When does the well (1 + r²)/(1 + r)⁵ first bind in the s wave? Pointwise and averaged bounds

Take H = −∇² − g v(r) (ħ = 1, mass ½) in the continuum in three dimensions, with v(r) = (1 + r²)/(1 + r)⁵. Bound states with ℓ = 0 appear at g = g₁, g₂, …. Write the radial function at zero energy as f/r, and bound g₁ by iterating from f₀ = 1 − 1/(1 + r). Compare the start 1 − 1/(1 + r)³, and the case of v multiplied by 1/(1 + r)².

Bounds are rounded outwards (lower ones down, upper ones up), and Temple's parameter ρ is rounded down. Errors and gaps come from the printed numbers.

Let h = Gf be the bounded solution of −h″ = v f with h(0) = 0. G has a positive kernel and eigenvalues 1/gⱼ, so g₁ lies between the extremes of f/Gf for any positive f (Collatz–Wielandt). Put fₙ₊₁ = Gfₙ and y = 1 + r.

v f₀ = 1/y³ − 3/y⁴ + 4/y⁵ − 2/y⁶
f₁ = 7/30 − 1/(2y) + 1/(2y²) − 1/(3y³) + 1/(10y⁴)
f₀/f₁ has its minimum 1/(7/30) = 30/7 ≈ 4.2857 at r = ∞, and has its maximum, from the slopes, 1/(1/10) = 10 at r = 0. Indeed f₀ − (30/7)f₁ = z(1 − z)(8 − 7z + 3z²)/7 ≥ 0, with z = 1/y.
v f₁ = 7/(30y³) − 29/(30y⁴) + 59/(30y⁵) − 7/(3y⁶) + 53/(30y⁷) − 13/(15y⁸) + 1/(5y⁹)
f₂ = 281/6300 − 7/(60y) + 29/(180y²) − 59/(360y³) + 7/(60y⁴) − 53/(900y⁵) + 13/(630y⁶) − 1/(280y⁷)
f₁/f₂ has its minimum (7/30)/(281/6300) = 1470/281 ≈ 5.2313 at r = ∞, and has its maximum, from the slopes, (1/10)/(19/1260) = 126/19 ≈ 6.6316 at r = 0.
v f₂ = 281/(6300y³) − 1297/(6300y⁴) + 3047/(6300y⁵) − 259/(360y⁶) + 23/(30y⁷) − 31/(50y⁸) + 1171/(3150y⁹) − 683/(4200y¹⁰) + 61/(1260y¹¹) − 1/(140y¹²)
f₃ = 111317/13970880 − 281/(12600y) + 1297/(37800y²) − 3047/(75600y³) + 259/(7200y⁴) − 23/(900y⁵) + 31/(2100y⁶) − 1171/(176400y⁷) + 683/(302400y⁸) − 61/(113400y⁹) + 1/(15400y¹⁰)
f₂/f₃ has its minimum (281/6300)/(111317/13970880) = 3115728/556585 ≈ 5.5979 at r = ∞, and has its maximum, from the slopes, (19/1260)/(1039/415800) = 6270/1039 ≈ 6.0346 at r = 0. Then f₄ is found in the same way, but not written out.

G is symmetric, so aᵢ₊ⱼ = ∫₀^∞ v fᵢ fⱼ dr depends only on i + j, and each aₖ/aₖ₊₁ is a Rayleigh quotient above g₁.
a₀ = 1/2 − 4/3 + 7/4 − 6/5 + 1/3 = 1/20 = 0.05
a₁ = 7/60 − 2/5 + 11/15 − 43/50 + 41/60 − 79/210 + 2/15 − 1/45 = 13/1575 ≈ 0.008253968, a₀/a₁ = 315/52 ≈ 6.057692
a₂ = 17509/12474000 ≈ 0.001403640, a₁/a₂ = 102960/17509 ≈ 5.880404
a₃ = 273491/1135134000 ≈ 0.0002409328, a₂/a₃ = 1593319/273491 ≈ 5.825855
a₄ ≈ 0.000041478408, a₃/a₄ ≈ 5.808632

Temple's inequality needs a number ρ ≤ g₂. Here Tr G = ∫ r v dr = 1/3 ≈ 0.33333, so g₁ ≤ a₁/a₂ ≤ 5.881 gives g₂ ≥ 1/(1/3 − 1/5.881) ≥ 6.12. Likewise Tr G² = 43/1260 ≈ 0.034127 gives g₂ ≥ 13.8. With ρ = 13.8, g₁ ≥ (ρaₖ₊₁ − aₖ)/(ρaₖ₊₂ − aₖ₊₁) if the numerator is positive, and k = 0 gives about 0.0639048/0.0111163. The row for fₙ gives the extremes of fₙ₋₁/fₙ, and then Temple's lower and Rayleigh's upper bound from the unrounded moments up to a₂ₙ, each pair with its relative gap.

iterate | least ratio | greatest | gap/g₁ | Temple | Rayleigh | gap/g₁
f₁ | 4.28 | 10.00 | 99% | 5.748 | 5.881 | 2.3%
f₂ | 5.23 | 6.64 | 24% | 5.7961 | 5.8087 | 0.22%
f₃ | 5.59 | 6.04 | 7.8% | 5.80005 | 5.80135 | 0.022%
f₄ | 5.731 | 5.872 | 2.4% | 5.800448 | 5.800584 | 0.0023%

A validated node count gives 5.8004940 < g₁ < 5.8004941, and g₂ ≈ 17.87. Measured from the middle of that interval, the last step divided the least ratio's error by 3.0 and Rayleigh's by 9.5. Knowing g₂ ≥ 17.8 would raise Temple's bound at f₂ to 5.80028, and cut its error from 0.076% to 0.0037%.

Starting instead from f₀ = 1 − 1/(1 + r)³:
v f₀ = 1/y³ − 2/y⁴ + 2/y⁵ − 1/y⁶ + 2/y⁷ − 2/y⁸
f₁ = 127/420 − 1/(2y) + 1/(3y²) − 1/(6y³) + 1/(20y⁴) − 1/(15y⁵) + 1/(21y⁶)
f₀/f₁ has its minimum 1/(127/420) = 420/127 ≈ 3.3071 at r = ∞, and has its maximum, from the slopes, 3/(19/105) = 315/19 ≈ 16.579 at r = 0. Indeed f₀ − (420/127)f₁ = z(1 − z)(210 + 70z + 13z² − 8z³ + 20z⁴)/127 ≥ 0, with z = 1/y.
v f₁ = 127/(420y³) − 116/(105y⁴) + 407/(210y⁵) − 11/(6y⁶) + 21/(20y⁷) − 1/(2y⁸) + 59/(210y⁹) − 8/(35y¹⁰) + 2/(21y¹¹)
f₂ = 33287/529200 − 127/(840y) + 58/(315y²) − 407/(2520y³) + 11/(120y⁴) − 7/(200y⁵) + 1/(84y⁶) − 59/(11760y⁷) + 1/(315y⁸) − 1/(945y⁹)
f₁/f₂ has its minimum (127/420)/(33287/529200) = 160020/33287 ≈ 4.8073 at r = ∞, and has its maximum, from the slopes, (19/105)/(17/720) = 912/119 ≈ 7.6639 at r = 0.
a₀ = 1/2 − 2/3 + 1/2 − 2/5 + 2/3 − 4/7 + 1/8 − 2/9 + 1/5 = 331/2520 ≈ 0.1313492
a₁ = 26727/1401400 ≈ 0.01907164, a₀/a₁ = 1656655/240543 ≈ 6.887147
a₂ ≈ 0.0031166216, a₁/a₂ = 75771045/12382241 ≈ 6.119332
So a₁/a₂ gives g₁ ≤ 6.12, an error of 5.5% instead of 1.4%, and f₁/f₂ lies between 4.80 and 7.67, a gap of 49% instead of 24%.

For v multiplied by 1/(1 + r)², from f₀ = 1 − 1/(1 + r):
v f₀ = 1/y⁵ − 3/y⁶ + 4/y⁷ − 2/y⁸
f₁ = 2/105 − 1/(12y³) + 3/(20y⁴) − 2/(15y⁵) + 1/(21y⁶)
f₀/f₁ has an interior minimum just above 30.1 at r ≈ 0.19, and has its maximum 1/(2/105) = 105/2 = 52.5 at r = ∞.
v f₁ = 2/(105y⁵) − 4/(105y⁶) + 4/(105y⁷) − 1/(12y⁸) + 19/(60y⁹) − 3/(5y¹⁰) + 43/(70y¹¹) − 38/(105y¹²) + 2/(21y¹³)
f₂ = 101/184800 − 1/(630y³) + 1/(525y⁴) − 2/(1575y⁵) + 1/(504y⁶) − 19/(3360y⁷) + 1/(120y⁸) − 43/(6300y⁹) + 19/(5775y¹⁰) − 1/(1386y¹¹)
f₁/f₂ has an interior minimum just above 31.95 at r ≈ 0.016, and has its maximum (2/105)/(101/184800) = 3520/101 ≈ 34.851 at r = ∞.
a₀ = 1/4 − 4/5 + 7/6 − 6/7 + 1/4 = 1/105 ≈ 0.009523810
a₁ = 1/210 − 2/175 + 4/315 − 17/980 + 1/20 − 11/108 + 17/140 − 41/462 + 4/105 − 2/273 = 2707/9459450 ≈ 0.0002861689, a₀/a₁ = 90090/2707 ≈ 33.28038
a₂ ≈ 8.6747079×10⁻⁶, a₁/a₂ = 22089120/669593 ≈ 32.98888
a₃ ≈ 2.6346458×10⁻⁷, a₂/a₃ ≈ 32.92552
a₄ ≈ 8.0054990×10⁻⁹, a₃/a₄ ≈ 32.91045
Tr G = 1/20 = 0.05 and g₁ ≤ a₁/a₂ ≤ 32.99 allow ρ = 50.7. Temple's quotient at f₂ is about (4.68295×10⁻⁶)/(1.42414×10⁻⁷), so the moments give 32.882 ≤ g₁ ≤ 32.9105, while f₁/f₂ lies between 31.95 and 34.9. These gaps are 0.087% and 9.0% of the node count's g₁ ≈ 32.91.